Enclosing the natural occupation numbers of HCGe

HCGe is linear, in the order H–C–Ge along z. It has C–H = 1.09 Å and C–Ge = 1.78 Å. Ĥ is the Coulomb Hamiltonian of 9 electrons (30 more are frozen) in 9 orbitals: 8σ² 9σ² 10σ² 4π³ of Hartree–Fock (ROHF) in cc-pVDZ, and the 4 virtual combinations closest to the STO-3G space. Its rounded integrals define a finite-basis problem, not the continuum one. Energies are in mEh, with totals counted from E(ROHF) = −2113.666 Eh. The spin-averaged Fock levels are 8σ −858 (58% on C), 9σ −643 (42% on C), 10σ −399 (78% on Ge), 4π −311/−158, 5π 185/189, 11σ 409 (48% on Ge) and 12σ 726 (46% on C). Percentages are uncertified weights of orbitals on atoms and, below, of vectors in excitations i → a of the ROHF determinant (only the largest are listed).

ψ is the lowest of 2200 ²B₂ states (in C₂v), and n₁ ≥ … ≥ n₉ are the eigenvalues of its spin-summed one-electron density matrix. Given sharp floors L under its energy and β under the next level, bound them from the energies E and occupations of trial states φ: configuration interaction truncated by excitation rank. Bounds are rounded outwards. Widths are taken from the printed bounds; other table entries, intermediate steps and diagnostics use unrounded values.

As an exception, sums of occupations come from their rounded bounds. The margin (±) from Weyl's inequality is rounded up.

The second ²B₂ level (93% 4π → 5π), rounded down, is β = 86. A verified Cholesky factorization of Ĥ − β plus a rank-one term proves that only ψ lies below it (this step needs the whole matrix, and is not timed below). A converged Temple bound gives L ≈ −96.266. By Eckart, the angle between φ and ψ has sin²θ ≤ (E − L)/(β − L). Half of any orbital's occupation is a probability, sin²α, and no measurement separates two states by more than their angle, so α moves by at most θ. By min–max this holds for each n_k.

CISDT lies 4.9469 above L, so θ ≤ arcsin √(4.9469/182.266) ≈ 0.166. Its n₆ = 0.0739 has α = 0.1935, so ψ's lies between 2 sin²(0.1935 − θ) and 2 sin²(0.1935 + θ), in [0.001, 0.247]. Its n₄ = 1.9316 has α = 1.3848, so ψ's lies between 2 sin²(1.3848 − θ) and 2 sin²(1.3848 + θ), in [1.762, 2]. Weyl's inequality with the trace distance gives only n₆ = 0.0739 ± 0.330, which does not even prove it positive. The last column divides by the uncertified true n₆ = 0.0862.
φ | dimension | ms to find φ | E − L | θ ≤ | true θ (uncertified) | n₄ of φ | of ψ | n₆ of φ | of ψ | width/n₆
ROHF | 1 | <0.1 | 96.3 | 0.814 | 0.31 | 2 | [0.943, 2] | 0 | [0, 1.057] | 12
CIS | 16 | 0.2 | 93.8 | 0.801 | 0.30 | 1.9957 | [0.877, 2] | 0.0043 | [0, 1.123] | 13
CISD | 133 | 0.9 | 7.33 | 0.202 | 0.069 | 1.9368 | [1.723, 2] | 0.0675 | [0, 0.285] | 3.3
CISDT | 541 | 16 | 4.95 | 0.166 | 0.053 | 1.9316 | [1.762, 2] | 0.0739 | [0.001, 0.247] | 2.9
CISDTQ | 1284 | 180 | 0.272 | 0.0387 | 0.010 | 1.9205 | [1.887, 1.948] | 0.0852 | [0.056, 0.120] | 0.74
CISDTQ5 | 1917 | 580 | 0.0733 | 0.0201 | 0.0047 | 1.9198 | [1.903, 1.935] | 0.0860 | [0.070, 0.103] | 0.38
CISDTQ56 | 2160 | 890 | 0.00245 | 0.00367 | 0.00077 | 1.9195 | [1.9166, 1.9224] | 0.0862 | [0.0832, 0.0893] | 0.071

With CISDTQ56's θ ≤ 0.00367:
occupation | φ's natural orbital | in φ | α | in ψ
n₁ | 90% 8σ | 1.9818 | 1.4752 | [1.9803, 1.9832]
n₂ | 93% 9σ | 1.9756 | 1.4600 | [1.9739, 1.9772]
n₃ | 94% 10σ | 1.9629 | 1.4343 | [1.9609, 1.9650]
n₄ | 100% 4π | 1.9195 | 1.3688 | [1.9166, 1.9224]
n₅ | 100% 4π | 0.9835 | 0.7771 | [0.976, 0.991]
n₆ | 100% 5π | 0.0862 | 0.2092 | [0.0832, 0.0893]
n₇ | 100% 5π | 0.0399 | 0.1417 | [0.0378, 0.0420]
n₈ | 100% 11σ | 0.0313 | 0.1254 | [0.0295, 0.0332]
n₉ | 100% 12σ | 0.0193 | 0.0984 | [0.0179, 0.0208]

The weak occupations, from n₆ on, add up to [0.168, 0.186], while 9 less the others gives [0.161, 0.193]. Between 0.02 and 1.98, a common rule for choosing active orbitals, lie n₂ to n₈, and n₉ remains undecided. Lowering L by 0.1 would widen n₆ to [0.068, 0.107], by 1 to [0.036, 0.157] and by 10 to [0, 0.362].

Varying C–Ge, with new orbitals, CISDTQ56 gives:
C–Ge | E − L | β − L | θ ≤ | n₄ of φ | of ψ | n₆ of φ | of ψ
1.50 Å | 0.000932 | 258 | 0.00190 | 1.9506 (4π) | [1.9494, 1.9518] | 0.0554 (5π) | [0.0541, 0.0567]
1.78 Å | 0.00245 | 182 | 0.00367 | 1.9195 (4π) | [1.9166, 1.9224] | 0.0862 (5π) | [0.0832, 0.0893]
2.10 Å | 0.00496 | 125 | 0.00631 | 1.8576 (4π) | [1.851, 1.865] | 0.1470 (5π) | [0.140, 0.154]
2.40 Å | 0.00509 | 94 | 0.00735 | 1.7815 (4π) | [1.772, 1.791] | 0.2229 (5π) | [0.213, 0.233]
2.80 Å | 0.00300 | 59 | 0.00716 | 1.7138 (4π) | [1.703, 1.724] | 0.2935 (5π) | [0.283, 0.304]

So n₆ rises at each step from 1.50 Å to 2.80 Å.